50 spins with all-to-all anisotropic exchange: bounds from sums of squares

50 spins ½ in a fully symmetric state have antiferromagnetic couplings along x and ferromagnetic ones along y, in a field (0, 0, 100). On the 51 states of S = 25, with [S_x, S_y] = iS_z,
H = S_x² − 3 S_y² − 100 S_z.
Bound the lowest eigenvalue E.

Bounds are rounded outwards (lower ones down, upper ones up). Gaps and percentages come from the printed numbers, unless stated otherwise.

A coherent state along the unit vector n has ⟨S_x²⟩ = 612.5 n_x² + 12.5, so ⟨H⟩ = 612.5 n_x² − 1837.5 n_y² − 2500 n_z − 25. At n = (0, √0.5376, 0.68), E ≤ −2712.84. At the unrounded minimum the curvatures of ⟨H⟩/S are 78.97 and 196.0, so harmonic fluctuations would lower its −2712.840 by (√196.0 − √78.97)²/4, to −2719.377 (uncertified). With m the projection on the unrounded best n, the states m = 24 and 23 lie 137 and 272 above m = 25, and |⟨25|H|23⟩| ≈ 41.8. Mixing m ≥ 23 gives E ≤ −2719.148, m ≥ 21 gives E ≤ −2719.781, m ≥ 17 gives E ≤ −2719.923 and m ≥ 9 gives E ≤ −2719.931.

Berezin–Lieb. H is an integral over coherent-state projectors, which resolve the identity, of a function found by S_x → 26 n_x and S_x² → 26·26.5 n_x² − 13. So E is at least that function's minimum on the sphere. The function is 689 n_x² − 2067 n_y² − 2600 n_z + 26. Adding 2067 (n² − 1) and completing squares, E ≥ 26 − 2067 − 1300²/2067 ≥ −2858.62.

Real squares. Adding 3 times the Casimir S_x² + S_y² + S_z² = 650 gives H + 1950 = 4 S_x² + 3 S_z² − 100 S_z. Completing each square, E ≥ −1950 − 50²/3 ≥ −2783.34. Equality would need the sharp values S_x = 0 and S_z ≈ 16.7, against ΔS_x ΔS_y ≥ |⟨S_z⟩|/2 ≈ 8.35.

Complex squares are positive too, and bring in the commutators:
A = 4.002 S_x + 0.089 iS_y, A†A = 16.016004 S_x² + 0.007921 S_y² − 0.356178 S_z,
B = 3.002 S_z − 49.9555, B†B = 9.012004 S_z² − 299.932822 S_z + 2495.55198025.
With 3.002 times the Casimir,
H + 1951.3 = 4.002 S_x² + 0.002 S_y² + 3.002 S_z² − 100 S_z = A†A/4.002 + B†B/3.002 + r S_y² − 49.9555²/3.002,
where r = 0.002 − 0.089²/4.002 ≈ 2.1×10⁻⁵ > 0. So E ≥ −1951.3 − 49.9555²/3.002 ≥ −2782.60.

Diagonalization gives E ≤ −2719.964, which is about 7.12 below the best coherent state's −2712.840. Gaps are shares of that 7.12. The ground state's unrounded moments give ⟨A†A/4.002⟩ ≈ 30, ⟨B†B/3.002⟩ ≈ 33 and ⟨r S_y²⟩ ≈ 0.0069. The harmonic estimate is too high by 8.2%. The best sums of squares of polynomials of degree d in the spin give these bounds, beside the (uncertified) moments of their dual solutions. Each row has its own certificate, which isn't printed, so d = 1 can beat the rounded squares above.
d | operators | E ≥ | gap | ⟨S_x²⟩ | ⟨S_y²⟩ | ⟨S_z²⟩ | ⟨S_z⟩ | time
1 | 4 | −2782.589 | 880% | 0.19 | 372.90 | 276.91 | 16.64 | 20 ms
2 | 9 | −2721.782 | 26% | 6.71 | 332.14 | 311.15 | 17.32 | 70 ms
3 | 16 | −2720.204 | 3.4% | 7.42 | 333.77 | 308.81 | 17.26 | 0.2 s
4 | 25 | −2720.005 | 0.58% | 7.56 | 334.34 | 308.10 | 17.25 | 0.6 s
exact | – | −2719.965 | – | 7.59 | 334.51 | 307.90 | 17.24 | –

For other spins, with the linear terms multiplied by S/25, the energy, that scale and each method's gap are below. The row S = 25 uses the figures above, and the others unrounded ones.
S | E ≤ | scale | Berezin–Lieb | real squares | d = 1 | d = 2
6 | −161.93 | 4.57 | 730% | 264% | 251% | 2.3%
25/2 | −684.53 | 5.02 | 1391% | 598% | 585% | 23%
25 | −2719.96 | 7.12 | 1947% | 890% | 880% | 26%
50 | −10855.31 | 13.3 | 2060% | 962% | 956% | 13%
100 | −43376.18 | 25.9 | 2108% | 995% | 992% | 6.4%